The mixture A₄B₃C in a two-dimensional trap, with Coulomb forces

Four bosons A of mass 4, three bosons B of mass 2 and one particle C of mass 3 move in ℝ², each with p²/2m + ½mx² (ħ = ω = 1). A pair at distance r has V = 0.1/r for AA, V = 0.3/r for AB, V = 0.1/r for AC, V = 0.9/r for BB and V = 0.3/r for BC. E is the ground-state energy.

Bounds, including those on the pairs' levels, are rounded outwards (lower ones down, upper ones up). The gap and its percentage come from the printed numbers.

The total mass is 16 + 6 + 3 = 25. Post's identity makes H − 1 a sum of pair terms ½wp² + ½kr² + V, with k = mm′/25 and w = (m + m′)²/(25mm′). Bazley's projection certifies their levels.
pair | number | k | w | √(wk) | first order | level ≥
AA | 6 | 16/25 | 4/25 | 0.3200 | 0.3200 + 0.2507 | 0.5348
AB | 12 | 8/25 | 9/50 | 0.2400 | 0.2400 + 0.6140 | 0.6591
AC | 4 | 12/25 | 49/300 | 0.2800 | 0.2800 + 0.2321 | 0.4773
BB | 3 | 4/25 | 4/25 | 0.1600 | 0.1600 + 1.5952 | 0.8960
BC | 3 | 6/25 | 1/6 | 0.2000 | 0.2000 + 0.5825 | 0.5846
So E ≥ 1 + 6 × 0.5348 + 12 × 0.6591 + 4 × 0.4773 + 3 × 0.8960 + 3 × 0.5846 = 18.4690.

The internal kinetic energy of A₄ and B₃ can be reshared, since any normalized mix of pᵢ − P/N, pⱼ − P′/N′ and two species' relative momentum is conjugate to r, with P and P′ their total momenta. A share s from N bosons of total mass M gives like pairs w = 4s/M, and n unlike pairs √w = Σ√(s(N − 1)²/Mn) + √((M + M′)²/25MM′n). A gives 0.64 (was 16/25) to AA, 0.24 (was 6/25) to AB and 0.12 (was 3/25) to AC; B gives 0.62 (was 16/25) to AB, 0.26 (was 6/25) to BB and 0.12 (was 3/25) to BC (0.96 s to optimize).
pair | w, rounded down | √(wk) | first order | level ≥
AA | 0.64 × 1/4 ≥ 0.16000 | 0.3200 | 0.3200 + 0.2507 | 0.5348
AB | [√(0.24 × 3/64) + √(0.62 × 1/18) + √(121/7200)]² ≥ 0.17748 | 0.2383 | 0.2383 + 0.6162 | 0.6578
AC | [√(0.12 × 9/64) + √(361/4800)]² ≥ 0.16333 | 0.2800 | 0.2800 + 0.2321 | 0.4773
BB | 0.26 × 2/3 ≥ 0.17333 | 0.1665 | 0.1665 + 1.5636 | 0.9015
BC | [√(0.12 × 2/9) + √(3/50)]² ≥ 0.16666 | 0.2000 | 0.2000 + 0.5825 | 0.5846
Now E ≥ 1 + 6 × 0.5348 + 12 × 0.6578 + 4 × 0.4773 + 3 × 0.9015 + 3 × 0.5846 = 18.4699.

From above take exp(−½Σar²), with a = 0.47 for AA, 0.18 for AB, 0.35 for AC, −0.081 for BB and 0.11 for BC. A pair has ⟨r²⟩ = R and ⟨1/r⟩ = √(π/R), where R is its resistance in a network of conductances a. Modes within A have stiffness 4 × 0.47 + 3 × 0.18 + 1 × 0.35 = 2.77 and within B have stiffness 4 × 0.18 − 3 × 0.081 + 1 × 0.11 = 0.587. Energies are rounded up.
pair | R | (1/2)a(1/m + 1/m′) | (1/2)kR | ⟨V⟩ | all such pairs
AA | 2/2.77 ≈ 0.7220 | 0.1175 | 0.2311 | 0.2086 | 3.3432
AB | (3/4)/2.77 + (2/3)/0.587 + 1/2.427 ≈ 1.8185 | 0.0675 | 0.2910 | 0.3944 | 9.0348
AC | (3/4)/2.77 + 1/1.6863 ≈ 0.8638 | 0.1021 | 0.2074 | 0.1908 | 2.0012
BB | 2/0.587 ≈ 3.407 | −0.0405 | 0.2726 | 0.8643 | 3.2892
BC | (2/3)/0.587 + 1/1.179 ≈ 1.984 | 0.0459 | 0.2381 | 0.3776 | 1.9848
With the centre of mass, E ≤ 20.6532.

So 18.4699 ≤ E ≤ 20.6532. The gap 2.1833 is 21% of the trial state's Σ|⟨V⟩| = 10.5, and resharing gained little. Gaussians of the unrounded widths overshoot the reshared levels by totals of 0.0942 for AA, 0.9168 for AB, 0.0618 for AC, 0.7825 for BB and 0.2193 for BC, leaving 0.1087 for the trial state's extra kinetic energy and rounding.

Scaling every V gives:
V for AB | A's share to AB | Post | reshared | upper
0.06/r | 0.2 | 10.797 | 10.801 | 11.043
1.2/r | 0.26 | 36.497 | 36.497 | 45.680